A quantum dot of 13 unit cubes in three layers

Layer 1:
· · · · · ·
· · · · · ·
A B · · · ·

Layer 2:
· · · · C D
· · · · · E
· F G H I J

Layer 3:
· · · K L ·
· · · · · ·
· · · M · ·

Layers are stacked along z, with x to the right and y up the page. Bound the lowest eigenvalue λ of the continuum −∇² in the union of A to M, with ψ = 0 on its surface. Then bound the probabilities of some well-occupied cubes.

Bounds, including those on probabilities, are rounded outwards (lower ones down, upper ones up). Gaps and the probabilities' ranges come from the printed bounds.

Enlarging the dot lowers λ, so the enclosing 6×3×3 box gives λ ≥ π²(1/36 + 1/9 + 1/9) ≥ 2.467. The ball of the same volume 13, with a radius just under 1.4587, lies lower too (Faber–Krahn), so λ ≥ π²/1.4587² ≥ 4.638. Along a wall-to-wall chord of length ℓ, the kinetic energy is at least π²/ℓ² per unit probability. Summed over the axis-parallel chords through a point, 1/ℓ² is 1/25 + 1/9 + 1 = 259/225 in J; 1/25 + 1/4 + 1 = 129/100 in F and H; 1/9 + 1/4 + 1 = 49/36 in D; 1/4 + 1/4 + 1 = 3/2 in B, C and L; 1/25 + 1 + 1 = 51/25 in G and I; 1/9 + 1 + 1 = 19/9 in E; and no less in A, K and M. So λ ≥ 259π²/225 ≥ 11.36.

A plane section, which costs at least its own lowest level (certified separately), can replace two of the chords. Each cube then pays for its section and for the chord normal to it.

normal | sections and their lower bounds | a cheapest cube | λ ≥
x | DEJ 10.96; BF, CL, HM 12.33; A, G, I, K 19.73 | J: 10.96 + π²/25 | 11.35
y | ABFGHIJM 7.90; CDKL 8.58; E 19.73 | J: 7.90 + π²/9 | 8.99
z | CDEFGHIJ 8.90; AB, KL 12.33; M 19.73 | C: 8.90 + π²/4 | 11.36

The inscribed 5×1×1 box FGHIJ gives λ ≤ 51π²/25 ≤ 20.14. A better trial state mixes the normalized ground states of four boxes, each extended by zero: u₁ on FGHIJ (5×1×1, level 20.14), u₂ on DEJ (1×3×1, level 20.84), u₃ on BF (1×1×2, level 22.21) and u₄ on HM (1×1×2, level 22.21). Where they overlap, (∫uᵢuⱼ, ∫∇uᵢ·∇uⱼ) is (0.0624, 0.710) for u₁u₂; (0.104, 1.34) for u₁u₃; (0.338, 4.32) for u₁u₄. These are rounded to the safe side, and ψ = 5u₁ + u₂ + u₃ + 3u₄ has ∫ψ² ≥ 47.804 and ∫|∇ψ|² ≤ 896.54, so λ ≤ 18.76.

Hersch's method gives each shared face its own number p, and adds p∫ψ² over that face to the energy on one side and −p∫ψ² on the other, which changes nothing in total. Each cube then separates into intervals with these Robin coefficients at their ends (∞ at walls), and λ is at least the lowest cube's level. The table gives each interval's two coefficients and its ground state, with rounded constants and coordinates measured within the cube, and adds up the exact levels, each rounded down.

cube | x ends: ground state | y | z | level ≥
A | (∞, −1.9): sinh(1.80x) | (∞, ∞): sin(πy) | (∞, ∞): sin(πz) | −3.24 + 9.86 + 9.86 = 16.48
B | (1.9, ∞): sin(2.27(1−x)) | (∞, ∞): sin(πy) | (∞, −0.5): sin(1.17z) | 5.14 + 9.86 + 1.35 = 16.35
C | (∞, 0.4): sin(1.79x) | (∞, ∞): sin(πy) | (∞, 0.5): sin(1.84z) | 3.20 + 9.86 + 3.37 = 16.43
D | (−0.4, ∞): sin(1.26(1−x)) | (1.7, ∞): sin(2.22(1−y)) | (∞, ∞): sin(πz) | 1.59 + 4.94 + 9.86 = 16.39
E | (∞, ∞): sin(πx) | (0.4, −1.7): cosh(1.76y + 0.23) | (∞, ∞): sin(πz) | 9.86 − 3.12 + 9.86 = 16.60
F | (∞, 0.4): sin(1.79x) | (∞, ∞): sin(πy) | (0.5, ∞): sin(1.84(1−z)) | 3.20 + 9.86 + 3.37 = 16.43
G | (−0.4, −1.6): cosh(1.76x − 0.23) | (∞, ∞): sin(πy) | (∞, ∞): sin(πz) | −3.10 + 9.86 + 9.86 = 16.62
H | (1.6, 0.3): cos(1.18x − 0.93) | (∞, ∞): sin(πy) | (∞, 1.9): sin(2.27z) | 1.39 + 9.86 + 5.14 = 16.39
I | (−0.3, −1.7): cosh(1.83x − 0.17) | (∞, ∞): sin(πy) | (∞, ∞): sin(πz) | −3.34 + 9.86 + 9.86 = 16.38
J | (1.7, ∞): sin(2.22(1−x)) | (∞, −0.4): sin(1.26y) | (∞, ∞): sin(πz) | 4.94 + 1.59 + 9.86 = 16.39
K | (∞, −1.9): sinh(1.80x) | (∞, ∞): sin(πy) | (∞, ∞): sin(πz) | −3.24 + 9.86 + 9.86 = 16.48
L | (1.9, ∞): sin(2.27(1−x)) | (∞, ∞): sin(πy) | (−0.5, ∞): sin(1.17(1−z)) | 5.14 + 9.86 + 1.35 = 16.35
M | (∞, ∞): sin(πx) | (∞, ∞): sin(πy) | (−1.9, ∞): sinh(1.80(1−z)) | 9.86 + 9.86 − 3.24 = 16.48

Hence λ ≥ 16.35, set by B and L, which beats the planes' 11.36. Subdividing tightens this. Each row below uses the optimal p on its grid for the lower bound, and Rayleigh–Ritz with piecewise triquadratic functions for the upper one. Graded parts grow as 1:3:5 from both ends.

parts per side | numbers p | functions | lower | upper | gap/upper | time
1 | 12 | 25 | 16.43 | 18.19 | 9.7% | 10 ms
2 equal | 204 | 459 | 17.06 | 18.00 | 5.2% | 50 ms
4 equal | 2064 | 5047 | 17.50 | 17.86 | 2.0% | 0.5 s
4 graded | 2064 | 5047 | 17.59 | 17.84 | 1.4% | 0.5 s
6 graded | 7452 | 18755 | 17.69 | 17.82 | 0.73% | 3.3 s

Add a potential ±v where the ground state has probability P. As a trial state it gives λ(±v) ≤ λ ± vP, so with λ ≤ 17.82, Hersch's lower bounds on λ(+v) and λ(−v) confine P.

place | v | λ(+v) ≥ | λ(−v) ≥ | proved range of P | best trial state
H | 5 | 17.65 | 14.22 | at most 72.0% | 50.9%
G | 5 | 17.65 | 16.14 | at most 33.6% | 12.2%
I | 5 | 17.66 | 16.18 | at most 32.8% | 11.1%